The second electron miniband of a nonpolar ZnO/MgZnO superlattice with ten layers in 14.8 nm

At zero in-plane momentum, an electron's envelope u(z) has H = −(d/dz) p (d/dz) + V, with p = (38.1/m) meV nm² for a relative mass m. These model layers repeat without end:

layer | material | d (nm) | V (meV) | m
1 | Mg0.3Zn0.7O | 0.8 | 420 | 0.3
2 | ZnO | 2.5 | 0 | 0.24
3 | Mg0.3Zn0.7O | 0.5 | 420 | 0.3
4 | ZnO | 2 | 0 | 0.24
5 | Mg0.3Zn0.7O | 0.5 | 420 | 0.3
6 | ZnO | 2.5 | 0 | 0.24
7 | Mg0.3Zn0.7O | 1.2 | 420 | 0.3
8 | ZnO | 2.5 | 0 | 0.24
9 | Mg0.3Zn0.7O | 0.8 | 420 | 0.3
10 | Mg0.1Zn0.9O | 1.5 | 140 | 0.26

Enclose miniband 2 for all Bloch vectors, in meV.

All bounds are rounded outwards (lower ones down, upper ones up). Widths, gaps and percentages come from the printed bounds.

A free (Neumann) cut lets u jump, so it can only lower the levels. A hard (Dirichlet) one forces u = 0, and can only raise them. Neither leaves any dependence on the Bloch vector. Cutting all ten interfaces leaves boxes with levels V + p(jπ/d)², from j = 0 if free and j = 1 if hard. Here p ≈ 127, 159, 127, 159, 127, 159, 127, 159, 127, 146.5 and pπ²/d² ≈ 1958, 251, 5014, 392, 5014, 251, 870, 251, 1958, 643. Rounded outwards, the free levels start 0, 0, 0 and the hard ones 251, 251, 251.

Cutting through the middles of layers 1, 3, 5, 7 and 9 leaves five wells.

between layers | lowest free levels ≥ | lowest hard levels ≤
1 and 3 | 63.9, 305.0 | 151.6
3 and 5 | 70.1 | 235.2
5 and 7 | 69.7, 313.5 | 140.7, 564.8
7 and 9 | 79.3 | 130.1, 523.1
9 and 1 | 225.3 | 408.3

Sorted, these put miniband 2 in [69.7, 140.7] and miniband 3 above 70.1, which doesn't separate them.

Each level is certified by a count. A layer's solution with end values u and w gives ⟨H − E⟩ = a(u² + w²) − 2buw, where q = √(|E − V|/p), a = pq cot qd and b = pq/sin qd (hyperbolic if E < V). Adding these forms gives an exact Schur complement, a cyclic matrix in which neighbouring interfaces couple by −b (the last by +b if u is antiperiodic). So the levels below E number Σ ⌊qd/π⌋, over layers with E > V, plus that matrix's negative pivots (Wittrick–Williams).

By Floquet theory the bottom of miniband 2 is the second antiperiodic level. At E = 92.9, with p and q unrounded in the later columns:

layer | E − V | q | qd | a | b
1 | −327.1 | 1.6049 | 1.284 | 237.68 | 122.28
2 | 92.9 | 0.7650 | 1.912 | −43.18 | 128.89
3 | −327.1 | 1.6049 | 0.802 | 306.31 | 228.66
4 | 92.9 | 0.7650 | 1.530 | 4.96 | 121.54
5 | −327.1 | 1.6049 | 0.802 | 306.31 | 228.66
6 | 92.9 | 0.7650 | 1.912 | −43.18 | 128.89
7 | −327.1 | 1.6049 | 1.926 | 212.67 | 60.70
8 | 92.9 | 0.7650 | 1.912 | −43.18 | 128.89
9 | −327.1 | 1.6049 | 1.284 | 237.68 | 122.28
10 | −47.1 | 0.5669 | 0.850 | 120.18 | 86.84

From the interface before layer 1, the diagonal is 357.86, 194.50, 263.13, 311.27, 311.27, 263.13, 169.49, 169.49, 194.50, 357.86 and the corner entry 86.84. These rounded entries have pivots 358, 153, 154, −27.5, 849, 202, 87.1, 127, 63.9, 6.5, of the same signs as the exact ones, so the count is 0 + 1 = 1 and the bottom is above 92.9.

The top of miniband 2 is the second periodic level. At E = 95.2:

layer | E − V | q | qd | a | b
1 | −324.8 | 1.5992 | 1.279 | 237.179 | 122.491
2 | 95.2 | 0.7744 | 1.936 | −47.003 | 131.614
3 | −324.8 | 1.5992 | 0.800 | 305.958 | 228.825
4 | 95.2 | 0.7744 | 1.549 | 2.706 | 122.965
5 | −324.8 | 1.5992 | 0.800 | 305.958 | 228.825
6 | 95.2 | 0.7744 | 1.936 | −47.003 | 131.614
7 | −324.8 | 1.5992 | 1.919 | 212.040 | 60.920
8 | 95.2 | 0.7744 | 1.936 | −47.003 | 131.614
9 | −324.8 | 1.5992 | 1.279 | 237.179 | 122.491
10 | −44.8 | 0.5529 | 0.829 | 119.128 | 87.330

From the interface before layer 1, the diagonal is 356.307, 190.176, 258.955, 308.664, 308.664, 258.955, 165.037, 165.037, 190.176, 356.307 and the corner entry −87.330. These rounded entries have pivots 356, 148, 142, −60.2, 560, 165, 60.3, 104, 22.9, −10.7, of the same signs as the exact ones, so the count is 0 + 2 = 2 and the top is below 95.2.

Bisecting on the same count gives the levels for each choice of cut:

cut at | bottom ≥ | top ≤ | excess over the last row's width | time
every interface | 0 | 251 | 1.1×10⁴% | –
every barrier | 69.7 | 140.7 | 3127% | 0.3 s
middle of layer 1 only | 89.26 | 98.12 | 303% | 0.1 s on average
middle of layer 2 only | 92.72 | 101.78 | 312% | –
middle of layer 3 only | 74.7 | 103.6 | 1214% | –
middle of layer 4 only | 73.2 | 98.2 | 1036% | –
middle of layer 5 only | 73.9 | 97.9 | 991% | –
middle of layer 6 only | 89.8 | 100.4 | 382% | –
middle of layer 7 only | 92.1 | 102.9 | 391% | –
middle of layer 8 only | 92.31 | 98.65 | 188% | –
middle of layer 9 only | 84.9 | 97.1 | 455% | –
middle of layer 10 only | 92.96 | 95.17 | 0.45% | –
no cut | 92.97 | 95.17 | – | 65 ms

The free cut in layer 5 loses about 19 at the bottom. Adding γu² just after it and subtracting γu² just before it changes nothing in the uncut crystal, but makes the bound 89.04 at γ = 110, 92.97 at γ = 230 and 90.39 at γ = 460 meV nm. These γ are chosen from the uncut crystal's edge state, as about half, once and twice its p(du/dz)/u ≈ 230 there.

With no cut, the bottom is also at most 92.98 and the top at least 95.16, so the width lies in [2.18, 2.20]. Miniband 1 ends in [73.10, 73.11], so the gap below lies in [19.86, 19.88]. Miniband 3 starts in [104.58, 104.59], so the gap above lies in [9.41, 9.43].